A Delsarte–Yudin test of a Reed–Solomon code of length 3 and dimension 2 over GF(5) as a ground state of exp(−2r²) on S¹¹

N = 25 classical particles lie on the unit sphere in ℝ¹², and r is the chord between two. The energy E sums exp(−2r²) over all 300 pairs, and E₀ is its minimum. The candidate is the values of all polynomials of degree below 2 over GF(5) at 3 fixed points, with each symbol replaced by a vertex of a regular simplex in ℝ⁴ centred at 0 and the whole vector normalized.

Bounds are rounded outwards (lower ones down, upper ones up). Unlike other decimals, differences from a bound (also as percentages) use its printed value.

Words that differ in w places have the inner product 1 − (5/12)w. Any 2 symbols determine a word, so inclusion–exclusion counts its partners as 12 at w = 2, 12 at w = 3.

With t = x·y = 1 − r²/2, a pair has f(t) = exp(4t − 4). The zonal polynomials of S¹¹ are P₁ = t, P₂ = (12t² − 1)/11, P₃ = (14t³ − 3t)/11, P₄ = (224t⁴ − 84t² + 3)/143, … Decimals are calculated from unrounded values, and then rounded.
t | partners n | f | P₂ | P₃ | P₄
−1/4 | 12 | 0.0067379 | −1/44 | 17/352 | −1/104
1/6 | 12 | 0.035674 | −2/33 | −47/1188 | 68/11583
So E/N = ½ Σ n f = 0.25447. The candidate's structure factors S_k = 1 + Σ n P_k are S₁ = 0, S₂ = 0, S₃ = 875/792, S₄ = 7375/7722, so it's a 2-design. Any configuration's S_k are sums of squares, and for h = Σ c_k P_k,
2E/N = 25c₀ − h(1) + Σ n (f − h) + Σ_(k≥1) c_k S_k.
A bound needs h ≤ f and c₁, c₂, … ≥ 0.

Interpolating f at its own −1/4, −1/4, 1/6, 1/6 gives Newton coefficients 0.0067379, 0.026952, 0.10199, 0.17715, and h = 0.031425 + 0.11222 P₁ + 0.14762 P₂ + 0.13919 P₃. It proves E₀/N ≥ 0.1775, and misses the candidate by (c₃S₃)/2 ≈ 0.077.

In an ideal 3-design, the 24 partners would have Σt = −1, Σt² = 13/12, Σt³ = −1. Gauss quadrature puts them at the roots of 144t² + 132t − 1, that is at −0.9242, 0.0075, with weights 1.27, 22.73. Let h touch f nearby. The divided differences of f at −6/7, −6/7, 0, 0 are
order 0: 0.00059404, 0.00059404, 0.018316, 0.018316
order 1: 0.0023761, 0.020675, 0.073263
order 2: 0.021349, 0.061352
order 3: 0.04667
Newton's products expand as
t + 6/7 = 6/7 + P₁
(t + 6/7)² = 481/588 + (12/7) P₁ + (11/12) P₂
(t + 6/7)²t = 1/7 + (93/98) P₁ + (11/7) P₂ + (11/14) P₃
So h = 0.026762 + 0.083263 P₁ + 0.092909 P₂ + 0.036669 P₃. The slack f − h = (t + 6/7)²t² f⁽⁴⁾(ξ)/24 is nonnegative, like every derivative of f. Hence E₀/N ≥ (25c₀ − h(1))/2 ≈ (25 × 0.026762 − 0.2396)/2, and
0.2147 ≤ E₀/N ≤ 0.2545.

These bounds differ by 0.0398, which is 25% of the 0.162 saved over random positions. Of the slack, 17.1% comes from t = −1/4, 31.9% from t = 1/6 and 51.0% from S₃. The candidate is not a ground state: numerical descent reaches a verified E/N ≤ 0.2181, which is below the candidate's E/N by 0.0364, or 91% of the gap. So 0.2147 ≤ E₀/N ≤ 0.2181.

Lower degrees give 0.186 (degree 1, contacts at −0.042) and 0.213 (degree 2, contacts at −1, 0.004).